Bottom of the lowest band, from local energies, in a simple cubic lattice with space group Pa3̄

A particle in the infinite continuum has H = −∇² + V, where

V = 5 C₁ − 4 C₂
C₁ = sin 2x cos y sin z + cyclic
C₂ = cos 2x sin 2y sin z + cyclic

Lengths are in units of a/2π and energies of (2πħ/a)²/2m, for a cube of side a. Reciprocal vectors G = (h, j, l) have integer entries, and |G|² = h² + j² + l². Bound the least energy E₀, which is measured from V's mean. “+ cyclic” adds the two images, under x → y → z → x, of all the terms before it in its sum.

Bounds are rounded outwards (lower ones down, upper ones up). Percentages come from the printed numbers.

Term by term V ≥ −(5×3 + 4×3) = −27, and subdividing the cell proves V ≥ v = −8.06. To improve on E₀ ≥ −8.06, write H = (∇ + ∇S)†·(∇ + ∇S) + ε, with S real and periodic. Here ε = V + ∇²S − |∇S|² is the local energy of exp(−S). The first term is nonnegative and annihilates exp(−S), so min ε ≤ E₀ ≤ max ε (Barta).

Build S from C₁ and C₂. Each symmetrized wave C below has −∇²C = tC, so its coefficient in ∇Cᵢ·∇Cⱼ is that in CᵢCⱼ times (tᵢ + tⱼ − t)/2.

wave | t | size at most
C₁ | 6 | 3
C₂ | 9 | 3
C₃ = cos x cos y cos z | 3 | 1
C₄ = cos 2x + cos 2y + cos 2z | 4 | 3
C₅ = cos(2x + y) − cos(2x − y) + cyclic | 5 | 6
C₆ = cos(2x + 2y) + cos(2x − 2y) + cyclic | 8 | 6
C₇ = cos 3x cos y cos z + cyclic | 11 | 3
C₈ = cos(3x + 2z) − cos(3x − 2z) + cyclic | 13 | 6
C₉ = sin 3x sin 2y cos z + cyclic | 14 | 3
C₁₀ = cos 3x sin y sin 2z + cyclic | 14 | 3
C₁₁ = cos 4x + cos 4y + cos 4z | 16 | 3
C₁₂ = cos(4x + y) − cos(4x − y) + cyclic | 17 | 6
C₁₃ = sin 4x cos y sin z + cyclic | 18 | 3
C₁₄ = cos 3x cos 3y cos z + cyclic | 19 | 3
C₁₅ = cos(4x + 2y) + cos(4x − 2y) + cyclic | 20 | 6
C₁₆ = cos(4x + 2z) + cos(4x − 2z) + cyclic | 20 | 6
C₁₇ = cos 4x sin 2y sin z + cyclic | 21 | 3
C₁₈ = sin 4x sin y cos 2z + cyclic | 21 | 3
C₁₉ = cos 3x sin 3y sin 2z + cyclic | 22 | 3
C₂₀ = cos 4x cos 2y cos 2z + cyclic | 24 | 3
C₂₁ = cos(4x + 3y) − cos(4x − 3y) + cyclic | 25 | 6
C₂₂ = sin 4x cos 3y sin z + cyclic | 26 | 3
C₂₃ = sin 4x cos y sin 3z + cyclic | 26 | 3
C₂₄ = cos 3x cos 3y cos 3z | 27 | 1
C₂₅ = sin 4x sin 3y cos 2z + cyclic | 29 | 3
C₂₆ = cos 4x sin 2y sin 3z + cyclic | 29 | 3
C₂₇ = cos(4x + 4y) + cos(4x − 4y) + cyclic | 32 | 6
C₂₈ = sin 4x cos 3y sin 3z + cyclic | 34 | 3
C₂₉ = cos 4x cos 4y cos 2z + cyclic | 36 | 3

C₁² = 3/8 + (1/4) C₁ − (1/16) C₆ + (1/4) C₉ − (1/4) C₁₀ − (1/8) C₁₁ − (1/16) C₁₅ + (1/16) C₁₆ − (1/4) C₁₉ + (1/8) C₂₀, so |∇C₁|² = 9/4 + (3/4) C₁ − (1/8) C₆ − (1/4) C₉ + (1/4) C₁₀ + (1/4) C₁₁ + (1/4) C₁₅ − (1/4) C₁₆ + (5/4) C₁₉ − (3/4) C₂₀
C₁C₂ = (3/8) C₃ + (1/16) C₅ − (1/8) C₇ − (1/16) C₈ − (1/16) C₁₂ − (1/8) C₁₄ + (1/8) C₁₇ − (1/8) C₁₈ − (1/16) C₂₁ + (3/8) C₂₄ − (1/8) C₂₅ − (1/8) C₂₆, so ∇C₁·∇C₂ = (9/4) C₃ + (5/16) C₅ − (1/4) C₇ − (1/16) C₈ + (1/16) C₁₂ + (1/4) C₁₄ − (3/8) C₁₇ + (3/8) C₁₈ + (5/16) C₂₁ − (9/4) C₂₄ + (7/8) C₂₅ + (7/8) C₂₆
C₂² = 3/8 − (1/8) C₄ − (1/4) C₁₃ + (1/16) C₁₅ − (1/16) C₁₆ + (1/4) C₂₂ + (1/4) C₂₃ − (1/16) C₂₇ − (1/4) C₂₈ + (1/8) C₂₉, so |∇C₂|² = 27/8 − (7/8) C₄ − (1/16) C₁₅ + (1/16) C₁₆ − C₂₂ − C₂₃ + (7/16) C₂₇ + 2 C₂₈ − (9/8) C₂₉

For S = s₁C₁ + s₂C₂, ε has mean −2.25 s₁² − 3.375 s₂², and its terms include C₁ times 5 − 6 s₁ − 0.75 s₁² and C₂ times −4 − 9 s₂.

The coefficients 5/6 and −4/9 would make ∇²S cancel V. Tuned for a term-by-term estimate, S = 0.2 C₁ − 0.4 C₂ gives
ε = −0.63 + 3.77 C₁ − 0.4 C₂ + 0.36 C₃ + 0.14 C₄ + 0.05 C₅ + 0.005 C₆ − 0.04 C₇ − 0.01 C₈ + 0.01 C₉ − 0.01 C₁₀ − 0.01 C₁₁ + 0.01 C₁₂ + 0.04 C₁₄ − 0.06 C₁₇ + 0.06 C₁₈ − 0.05 C₁₉ + 0.03 C₂₀ + 0.05 C₂₁ + 0.16 C₂₂ + 0.16 C₂₃ − 0.36 C₂₄ + 0.14 C₂₅ + 0.14 C₂₆ − 0.07 C₂₇ − 0.32 C₂₈ + 0.18 C₂₉.
The waves add up to at most 19.050 in size, so E₀ ≥ −19.68, which is no better than v.

Tuned for the true minimum, S = 0.51 C₁ − 0.31 C₂ gives
ε = −0.9095625 + 1.744925 C₁ − 1.21 C₂ + 0.71145 C₃ + 0.0840875 C₄ + 0.0988125 C₅ + 0.0325125 C₆ − 0.07905 C₇ − 0.0197625 C₈ + 0.065025 C₉ − 0.065025 C₁₀ − 0.065025 C₁₁ + 0.0197625 C₁₂ + 0.07905 C₁₄ − 0.05901875 C₁₅ + 0.05901875 C₁₆ − 0.118575 C₁₇ + 0.118575 C₁₈ − 0.325125 C₁₉ + 0.195075 C₂₀ + 0.0988125 C₂₁ + 0.0961 C₂₂ + 0.0961 C₂₃ − 0.71145 C₂₄ + 0.276675 C₂₅ + 0.276675 C₂₆ − 0.04204375 C₂₇ − 0.1922 C₂₈ + 0.1081125 C₂₉.
Subdivision proves −3.18 ≤ ε ≤ 3.6 everywhere.

Since min ε is concave in S, it can be maximized numerically, and then proved by subdivision. The listed waves join S in order of their terms' sizes in the last ε above. The shortfall is measured from the upper end of −1.870 ≤ E₀ ≤ −1.869, which Ritz's method and a Schur complement give in 514 fully symmetric functions (the ground state is positive, so it has that symmetry).

waves in S | rounded coefficients of C₁, C₂ | E₀ ≥ | relative shortfall | time
C₁ and C₂ | 0.50, −0.30 | −3.18 | 70% | 0.4 s
+ C₁₉, C₂₅ | 0.53, −0.32 | −3.16 | 69% (little gain) | 0.5 s
+ C₃, C₂₄, C₂₆ | 0.51, −0.38 | −2.89 | 55% | 0.6 s
+ C₅, C₁₇, C₂₀, C₂₁, C₂₈ | 0.58, −0.38 | −2.48 | 33% | 0.9 s
+ C₄, C₆, C₇, C₈, C₉, C₁₀, C₁₁, C₁₂, C₁₃, C₁₄, C₁₅, C₁₆, C₁₈, C₂₂, C₂₃, C₂₇, C₂₉ | 0.60, −0.39 | −2.17 | 16% | 1.2 s

Add one wave to C₁ and C₂ and optimize again, for six of the 27 others. C₅ with a rounded coefficient of 0.022 gives E₀ ≥ −3.06 (removing 9.2% of the shortfall), C₂₄ with −0.0091 gives −3.11 (5.3%) and C₂₆ with 0.0084 gives −3.14 (3.1%). C₃, C₁₉ and C₂₅ each remove little or nothing.

Second-order perturbation theory gives −5²×(3/8)/6 − 4²×(3/8)/9 ≈ −2.229, which is provably too low, by about 19% of |E₀|.